A renormalized lower bound for the spin-½ XXZ chain with off-diagonal exchange

Each site n ∈ ℤ has a spin Sₙ of length ½ (ħ = 1), and

H = Σₙ [−(SˣₙSˣₙ₊₁ + SʸₙSʸₙ₊₁) − 0.5 SᶻₙSᶻₙ₊₁ + SᶻₙSˣₙ₊₁ + SˣₙSᶻₙ₊₁].

Bound the ground-state energy per site, e, by consistent marginals that a matrix-product tensor compresses.

Bounds are rounded outwards (lower ones down, upper ones up). Gaps come from the printed numbers.

Take the matrix-product state with A(↑) = [[10, 2], [−2, 1]] and A(↓) = [[−5, 4], [−4, 0]]. On the entries 11, 12, 22 of a symmetric M, its transfer map M → ΣAMAᵀ is [[125, 0, 20], [0, −10, 2], [20, −4, 1]], with leading eigenvalue 128.14. Contracting with the left and right fixed points [[0.864, −0.002], [−0.002, 0.136]] and [[0.864, 0.002], [0.002, 0.136]] (shown rounded) gives ⟨SˣₙSˣₙ₊₁ + SʸₙSʸₙ₊₁⟩ = 0.1950, ⟨SᶻₙSᶻₙ₊₁⟩ = 0.0352 and ⟨SᶻₙSˣₙ₊₁ + SˣₙSᶻₙ₊₁⟩ = −0.2869, so e ≤ −0.4995. Bond dimension χ = 32 gives e ≤ −0.50207. The best product state found has −0.44519, which puts the correlation energy at about 0.05688. Gaps to −0.50207, in brackets below, are fractions of that.

Minimizing the energy over density matrices of a window whose left and right marginals agree gives e ≥ −0.766 on 2 sites (464%), −0.543 on 3 (72%), −0.543 on 4 (72%), −0.516 on 5 (24%), −0.516 on 6 (24%) and −0.5078 on 7 (10%), the last in 4 s.

Beyond six sites, keep only ω = (1⊗W⊗1)ρ(1⊗W⊗1)ᵀ, of side 4χ², where W sends the inner spins to the product of their matrices: ↑↑ → [[96, 22], [−22, −3]], ↑↓ → [[−58, 40], [6, −8]], ↓↑ → [[−58, −6], [−40, −8]], ↓↓ → [[9, −20], [20, −16]], and so on. If R and L multiply in one more spin's matrix on the right and on the left, the next length's ω′ ⪰ 0 has tr_right ω′ = (1⊗R)ω(1⊗R)ᵀ and tr_left ω′ = (L⊗1)ω(L⊗1)ᵀ. The true state meets all these conditions whatever the tensor, so each entry below is a lower bound on e. A column ends when it stalls, closes the gap or grows costly.

sites | side of ρ | the tensor above | a χ = 3 tensor with energy −0.50189 | a χ = 4 tensor with energy −0.50201
8 | 256 | −0.5078 (10%), 0.3 s | −0.5078 (10%), 0.7 s | −0.5078 (10%), 4 s
12 | 4096 | −0.5061 (7.1%), 0.6 s | −0.5036 (2.7%), 2 s | −0.5035 (2.5%), 19 s
16 | 65536 | −0.5061 (7.1%), 0.8 s | −0.50281 (1.3%), 3 s | −0.50256 (0.86%), 35 s
24 | 2²⁴ | not run | −0.50265 (1.0%), 6 s | −0.50234 (0.47%), 64 s
32 | 2³² | not run | −0.50264 (1.0%), 9 s | not run

Compression leaves a gap of 0.00027 at best in this table, 21 times smaller than the 0.00573 of seven full sites. A random χ = 2 tensor gives −0.513 (19%) on 12 sites. Altogether −0.50234 ≤ e ≤ −0.50207. The lower bound comes from the table's entry for 24 sites and χ = 4, and the upper from the state with χ = 32, by separate certificates that are not printed.

uncertified mean | optimum on 24 sites, χ = 4 | a trial state of large χ
SˣₙSˣₙ₊₁ + SʸₙSʸₙ₊₁ | 0.1944 | 0.1939
SᶻₙSᶻₙ₊₁ | 0.0307 | 0.0316
SᶻₙSˣₙ₊₁ + SˣₙSᶻₙ₊₁ | −0.2926 | −0.2923